LiB⁷⁺ at a bond length of 0.25: finding a lower bound with a short, complete proof

An electron moves around two fixed nuclei on the z axis: A, of charge 5, at z = −0.125, and B, of charge 3, at z = 0.125. The boron nucleus is A, not B. The electron's distances are a from A and b from B. E is the ground-state energy. In atomic units, without the constant Coulomb energy between A and B,
  H = −∇²/2 + V, with V = −5/a − 3/b.
A large variational calculation gives a computed E, which guides the searches but is not used in the proofs. The task is to prove a lower bound without a basis set, and to find an upper bound.

The configurations are |a − b| ≤ 0.25 ≤ a + b. Let c = (a² + b² − 0.0625)/(2ab), the cosine of the angle between the directions to A and B. The lowest state is unique and has no nodes, so it is a function of a and b. With Δ = ∇²,
  |∇a|² = 1, |∇b|² = 1, ∇a·∇b = c, Δa = 2/a, Δb = 2/b.

The local energy of φ = exp(−S) is
  W = Hφ/φ = V + ΔS/2 − |∇S|²/2.
For any state ψ of this form, integration by parts gives ⟨ψ|H − W|ψ⟩ = ∫|∇ψ − ψ∇φ/φ|²/2 ≥ 0, so E ≥ inf W (Barta's inequality). Here S must be finite inside the region. It may have cusps, but no kink across a surface, which would add a delta function to W. To be checked by hand, the proof must be short, so allow at most 20 terms in the numerator of W minus a constant, as one fraction in a and b. Limits are for ε → 0⁺. Proved bounds are rounded outwards, the window comes from the printed bounds, and its percentage is rounded up.

A beam search adds simple terms to S one at a time, within that limit, with constants sized from the variational calculation. At each step it keeps up to three forms of S, judged by their gap to the computed E and the length of the numerator, and in all it tries about 20. The steps below retrace the winning form, and show in hindsight that all but the last fall short of the final bound. Each new term is compared with others that are picked afterwards, from those that do clearly worse, or from the best few of those that are too long for the search.

Start with S = αa + βb, for which
  W = (α − 5)/a + (β − 3)/b − α²/2 − β²/2 − αβc.
A search over simple configurations finds a few that bound inf W from above.
  At a = ε, b = 0.25 + ε (at A), εW tends to C₁ = α − 5, which must not be negative.
  At a = 0.25 + ε, b = ε (at B), εW tends to C₂ = β − 3, which must not be negative.
  At a = 0.2, b = 0.45 (on the axis, on the side of A), W is W₁ = −α²/2 − αβ − β²/2 + 5α + 20β/9 − 95/3.
So inf W ≤ W₁ + 2C₁ + 43C₂/9 = −α²/2 − αβ − β²/2 + 7α + 7β − 56 = −63/2 − (α + β − 7)²/2. Whatever the coefficients, that is at most −31.5.

Some candidates for a term γf, with all the coefficients optimized (computed):
  f | terms in the numerator | best γ | inf W
  ab/(a + b) | 20 | 3.2 | −27.0
  ln(0.1 + ab) | 20 | 0.72 | −27.4
  a/(0.3 + b) | 21 | −0.83 | −29.5
  ln(0.75 + a − b) | 15 | 2.0 | −25.6
  ln(a + b) | 15 | no gain (meaning under about 1% of what is left to gain)
  a² | 10 | no gain
  (a − b)² | 15 | −1.9 | −24.7
The winning form has f = (a − b)², for which Δf = 12 − 4a/b − 4b/a − 4c, so that S = αa + βb + γ(a − b)².
The optimum has α ≈ 4.35, β ≈ 2.19 and γ ≈ −1.87. To leave room to round the coefficients, aim for E ≥ −24.8.

Round the coefficients to fractions one at a time, optimizing the rest again. Repeat with larger denominators, and keep the shortest proof found. With S = 43a/10 + 11b/5 − 9(a − b)²/5,
  ∂S/∂a = 43/10 − 18(a − b)/5
  ∂S/∂b = 11/5 + 18(a − b)/5
  ΔS = 43/(5a) + 22/(5b) − 108/5 + 36a/(5b) + 36b/(5a) + 36c/5
Multiply W + 24.8 by D = 1600ab, which is positive, one part at a time:
  D(V + 24.8) = −4800a − 8000b + 39680ab
  DΔS/2 = −180 + 3520a + 6880b + 8640a² − 17280ab + 8640b²
  D|∇S|²/2 = 8ab(43 − 36a + 36b)² + (11 + 18a − 18b)(43 − 36a + 36b)(−1 + 16a² + 16b²) + 32ab(11 + 18a − 18b)²
    = −473 − 378a + 378b + 8216a² + 17368ab + 8216b² + 6048a³ − 18144a²b + 18144ab² − 6048b³ − 10368a⁴ + 41472a³b − 62208a²b² + 41472ab³ − 10368b⁴
  N = D(W + 24.8) = 293 − 902a − 1498b + 424a² + 5032ab + 424b² − 6048a³ + 18144a²b − 18144ab² + 6048b³ + 10368a⁴ − 41472a³b + 62208a²b² − 41472ab³ + 10368b⁴
Put a = v/4 + w and b = 1/4 − v/4 + w, with 0 ≤ v ≤ 1 and w ≥ 0. Then
  2N = 160 − 961v − 1860w + 3689v² + 11760w² − 4104v³ + 1296v⁴
    Its terms come closest to cancelling near v = 1, w = 0.079, so try simple squares, including some that are small there, and choose among them by linear programming:
    = 40(1 − 5v)²(1 − v)² + 45(1 − 5v)²(1 − v) + 56(2 − 25w)²/3 + 4v(1 − v)²(3 + 74v) + 1/3 + 2v + 20w/3 + 2v² + 280w²/3 + v³
In the final forms, every term is a product of squares and of factors that are nonnegative in the allowed ranges, so W ≥ −24.8 everywhere, and E ≥ −24.8.

For an upper bound, try ψ = P exp(−S), with S = α(a + b) and P a polynomial. With the parameters optimized (computed), a constant polynomial gives −23.130.
For one more term in it, 13 candidates are tried. The best, and a few of those that do clearly worse, would give:
  b²: −23.709
  a³: −23.157
  a⁴: −23.138
  a: −23.528
  b³: −23.176
Keep b².
The other 12 are tried for the next term, and are listed in the same way:
  b: −23.744
  a²: −23.754
  a: −23.728
  (a − b)³: −23.711
Keep a².

Take S = 5(a + b) and P = 1 + 12b² + 3a². By the variational principle E ≤ ⟨WP² + |∇P|²/2⟩/⟨P²⟩, where ⟨X⟩ is the mean of X with weight exp(−2S). Here
  W = V + ΔS/2 − |∇S|²/2 = 2/b − 25 − 25c
  P² = 1 + 6a² + 24b² + 9a⁴ + 72a²b² + 144b⁴
  |∇P|²/2 = 18a² + 288b² + 144abc
Put a = 0.125(λ + μ) and b = 0.125(λ − μ). The volume element is proportional to λ² − μ², with μ from −1 to 1 and λ from 1 to ∞. Every integrand is then a polynomial times exp(−kλ), and the integrals Aₙ of λⁿ exp(−kλ) obey Aₙ = A₀ + nAₙ₋₁/k.
With the exact means, ⟨P²⟩ ≈ 3.91711 and ⟨WP² + |∇P|²/2⟩ ≈ −93.0388, which proves E ≤ −23.751.

Together, −24.8 ≤ E ≤ −23.751, a window of 1.049. The continuum starts at 0, so the state is bound, and the window is at most 4.5% of its binding energy.